Relaxation rate of a birth–death process with division

A count n = 0, 1, 2, … rises by one at rate b(n) = 16 + n (inflow + division) and falls by one at rate d(n) = 0.5n(n + 1) (recombination with an excess partner). Bound the generator's gap Δ, with no cut-off on n.

Bounds are rounded outwards (lower ones down, upper ones up), and the constant B in Hardy's inequality is rounded up. Percentages come from the printed bounds.

For any observable f, the differences f(n+1) − f(n) decay under a tridiagonal matrix whose row n is −d(n), a(n) = b(n) + d(n+1), −b(n+1). Constants drop out, so its lowest level is Δ. A positive trial vector with successive ratios v(n) gives Chen's Barta-type bound Δ ≥ inf κ(n), κ = a(n) − d(n)/v(n−1) − b(n+1)v(n).
With v = 1, κ = n, and runs 0, 1, 2, 3, 4, 5, …. Its least value is at n = 0, and gives no bound.

From π(n+1)/π(n) = b(n)/d(n+1), the equilibrium π runs 0.00029, 0.0046, 0.026, 0.078, 0.149, 0.198, 0.198, 0.156, 0.099, 0.053, 0.024, 0.0095, 0.0033, …, with median 6. Hardy's inequality gives Δ ≥ 1/(4B), where B is the largest product of a tail's probability and the resistance Σ1/(πb) between it and the median. From the unrounded π, the largest on each side are 0.258 × 0.577 for n ≤ 4 and 0.191 × 0.509 for n ≥ 8. So Δ ≥ 1/(4 × 0.149) ≥ 1.67.

To force κ ≥ x, take p(n) = b(n+1)v(n) from the pivots p(n) = a(n) − x − b(n)d(n)/p(n−1):
n | b | d | a | p at x = 5.2, rounded down | at 5.4, up
0 | 16 | 0 | 17 | 11.8 | 11.6
1 | 17 | 1 | 20 | 13.3 | 13.2
2 | 18 | 3 | 24 | 14.7 | 14.6
3 | 19 | 6 | 29 | 16 | 15.8
4 | 20 | 10 | 35 | 17.3 | 17
5 | 21 | 15 | 42 | 18.5 | 18.1
6 | 22 | 21 | 50 | 19.8 | 19.1
7 | 23 | 28 | 59 | 21.2 | 19.9
8 | 24 | 36 | 69 | 23 | 20.2
9 | 25 | 45 | 80 | 25.8 | 19
10 | 26 | 55 | 92 | 31.3 | 11.4
11 | 27 | 66 | 105 | – | −56.7
As p(10) ≥ b(11), continue with v = 1. Then κ(11 + j) − 5.2 ≥ j + 5.8 ≥ 0, so Δ ≥ 5.2. The pivot −56.7 shows that a finite block has a level at or below 5.4, so Δ ≤ 5.4.

The same two tests, with x optimized:
pivots kept | tail v | Δ ≥ | Δ ≤ | width over the best upper bound | seconds
2 | 1 | 0.941 | 14.2 | 250% | 0.02
5 | 1 | 3.41 | 8.88 | 103% | 0.02
7 | 1 | 4.57 | 6.82 | 42% | 0.02
10 | 1 | 5.241 | 5.52 | 5.3% | 0.02
12 | 1 | 5.2986 | 5.337 | 0.72% | 0.02
15 | 1 | 5.30513 | 5.30594 | 0.015% | 0.02
17 | 1 | 5.30523 | 5.30527 | <0.001% | 0.02

So 5.30523 ≤ Δ ≤ 5.30527, a width of under 0.001% of the upper bound. Hardy reaches 31% of that bound. The test function n has ⟨b⟩/Var n ≈ 21.83/3.855, about 1.07 times that bound (uncertified).